The saturation field of a Heisenberg magnet on a graph of seven sites and nine bonds

Site i has spin sᵢ and spin vector Sᵢ (ħ = 1). When −BΣᵢ Sᵢᶻ is added, the fully polarized state is a ground state exactly when B ≥ B*. Enclose B* for
  (a) H = S₁·S₂ + S₁·S₃ + S₂·S₃ + S₂·S₄ + S₃·S₅ + S₄·S₆ + S₄·S₇ + S₅·S₆ + S₅·S₇, with spin 1/2 on sites 1, 2, 3, 6 and 7; 1 on sites 4 and 5
  (b) H = S₁·S₂ + S₁·S₃ + S₂·S₃ + S₂·S₄ + S₃·S₅ + S₄·S₆ + S₄·S₇ + S₅·S₆ + S₅·S₇, with all spins 1/2
  (c) H = S₁·S₂ + 2S₁·S₃ + 2S₂·S₃ + 2S₂·S₄ + 2S₃·S₅ + 3S₄·S₆ + 3S₄·S₇ + 2S₅·S₆ + 2S₅·S₇, with all spins 1
  (d) H = S₁·S₂ + S₁·S₃ + 2S₂·S₃ + 2S₂·S₄ + 2S₃·S₅ + 2S₄·S₆ + 2S₄·S₇ + 2S₅·S₆ + 2S₅·S₇, with all spins 1/2

Bounds are rounded outwards (lower ones down, upper ones up). Percentages come from the rounded numbers as printed.

(a) Put nᵢ = sᵢ − Sᵢᶻ ≥ 0 and let J be the couplings. Counted from the polarized state, the energy is Σ Jnᵢnⱼ + Σ (B − Σⱼ Jsⱼ)nᵢ plus the transverse exchange. With |A|² = A†A, that exchange is the cross part of W/2, where
  W = (1/3)|S₄⁺ + S₅⁺ + 3S₆⁺|² + (1/3)|S₄⁺ + S₅⁺ + 3S₇⁺|² + (1/12)|3S₂⁺ + 4S₄⁺ − 2S₅⁺|² + (1/4)|S₂⁺ + 2S₃⁺ + 2S₅⁺|² + (1/8)|2S₁⁺ + 4S₂⁺ + S₃⁺|² + (3/40)|2S₁⁺ + 5S₃⁺|² + (21/5)|S₁⁺|².
The rest of W is Σ κᵢSᵢ⁻Sᵢ⁺, and Sᵢ⁻Sᵢ⁺ = nᵢ(2sᵢ + 1 − nᵢ) ≤ 2sᵢnᵢ. Both W and Σ Jnᵢnⱼ are nonnegative and can be dropped. So no number of flips lowers the energy once B ≥ Σⱼ Jsⱼ + κᵢsᵢ at every site:
site | Σⱼ Jsⱼ | κᵢ | field
1 | 1 | 1/2 + 3/10 + 21/5 = 5 | 7/2
2 | 2 | 3/4 + 1/4 + 2 = 3 | 7/2
3 | 2 | 1 + 1/8 + 15/8 = 3 | 7/2
4 | 3/2 | 1/3 + 1/3 + 4/3 = 2 | 7/2
5 | 3/2 | 1/3 + 1/3 + 1/3 + 1 = 2 | 7/2
6 | 2 | 3 | 7/2
7 | 2 | 3 | 7/2
So B* ≤ 7/2.

One magnon, made by Σ uᵢSᵢ⁻, lowers the energy if B < Σ Jsᵢsⱼ(uᵢ − uⱼ)²/Σ sᵢuᵢ². With u = (−1, 2, 2, −3, −3, 4, 4),
  B* ≥ [(1/2)·3² + 5² + 2·7²]/[(1/2)·1² + 2² + 2·3² + 4²] = 255/77 ≥ 3.3116.

Hence 3.3116 ≤ B* ≤ 3.5, a gap of 5.7% of the lower bound. Numerically (uncertified) B* ≈ 3.3229, so the upper bound has 94% of the slack.

(b) Now
  W = (1/3)|3S₁⁺ + S₂⁺ + S₃⁺|² + (1/3)|S₄⁺ + S₅⁺ + 3S₆⁺|² + (1/3)|S₄⁺ + S₅⁺ + 3S₇⁺|² + (1/12)|3S₂⁺ + 4S₄⁺ − 2S₅⁺|² + (1/4)|S₂⁺ + 2S₃⁺ + 2S₅⁺|² + (1/24)|4S₂⁺ + S₃⁺|² + (5/8)|S₃⁺|².
It is enough that B reach these fields:
site | Σⱼ Jsⱼ | κᵢ | field
1 | 1 | 3 | 5/2
2 | 3/2 | 1/3 + 3/4 + 1/4 + 2/3 = 2 | 5/2
3 | 3/2 | 1/3 + 1 + 1/24 + 5/8 = 2 | 5/2
4 | 3/2 | 1/3 + 1/3 + 4/3 = 2 | 5/2
5 | 3/2 | 1/3 + 1/3 + 1/3 + 1 = 2 | 5/2
6 | 1 | 3 | 5/2
7 | 1 | 3 | 5/2
So B* ≤ 5/2.

With u = (1, −2, −2, 4, 4, −3, −3),
  B* ≥ [(1/2)·3² + (1/2)·6² + 7²]/[(1/2)·1² + 2² + 4² + 3²] = 143/59 ≥ 2.4237.

Hence 2.4237 ≤ B* ≤ 2.5, a gap of 3.1% of the lower bound. Numerically B* ≈ 2.4304, so the upper bound has 91% of the slack.

(c) Now
  W = (1/7)|3S₄⁺ + 2S₅⁺ + 7S₆⁺|² + (1/7)|3S₄⁺ + 2S₅⁺ + 7S₇⁺|² + (2/35)|7S₂⁺ + 5S₄⁺ − 6S₅⁺|² + (2/35)|6S₂⁺ + 5S₃⁺ + 7S₅⁺|² + (1/9)|9S₁⁺ + S₂⁺ + 2S₃⁺|² + (1/504)|32S₂⁺ + S₃⁺|² + (33/8)|S₃⁺|².
It is enough that B reach these fields:
site | Σⱼ Jsⱼ | κᵢ | field
1 | 3 | 9 | 12
2 | 5 | 14/5 + 72/35 + 1/9 + 128/63 = 7 | 12
3 | 6 | 10/7 + 4/9 + 1/504 + 33/8 = 6 | 12
4 | 8 | 9/7 + 9/7 + 10/7 = 4 | 12
5 | 6 | 4/7 + 4/7 + 72/35 + 14/5 = 6 | 12
6 | 5 | 7 | 12
7 | 5 | 7 | 12
So B* ≤ 12.

With u = (0, −2, 0, 7, 3, −4, −4),
  B* ≥ [3·2² + 2·9² + 2·3² + 6·11² + 4·7²]/[2² + 7² + 3² + 2·4²] = 557/47 ≥ 11.8510.

Hence 11.8510 ≤ B* ≤ 12, a gap of 1.3% of the lower bound. Numerically B* ≈ 11.8710, so the upper bound has 87% of the slack.

(d) Now
  W = (2/3)|S₄⁺ + S₅⁺ + 3S₆⁺|² + (2/3)|S₄⁺ + S₅⁺ + 3S₇⁺|² + (1/6)|3S₂⁺ + 4S₄⁺ − 2S₅⁺|² + (1/2)|S₂⁺ + 2S₃⁺ + 2S₅⁺|² + (1/3)|S₁⁺ + 3S₂⁺ + S₃⁺|² + (1/6)|S₁⁺ + 4S₃⁺|² + (15/2)|S₁⁺|².
It is enough that B reach these fields:
site | Σⱼ Jsⱼ | κᵢ | field
1 | 1 | 1/3 + 1/6 + 15/2 = 8 | 5
2 | 5/2 | 3/2 + 1/2 + 3 = 5 | 5
3 | 5/2 | 2 + 1/3 + 8/3 = 5 | 5
4 | 3 | 2/3 + 2/3 + 8/3 = 4 | 5
5 | 3 | 2/3 + 2/3 + 2/3 + 2 = 4 | 5
6 | 2 | 6 | 5
7 | 2 | 6 | 5
So B* ≤ 5.

With u = (0, −1, −1, 3, 3, −2, −2),
  B* ≥ [(1/2)·1² + 4² + 2·5²]/[1² + 3² + 2²] = 19/4 = 4.75.

Hence 4.75 ≤ B* ≤ 5, a gap of 5.3% of the lower bound. Numerically B* ≈ 4.7656, so the upper bound has 94% of the slack.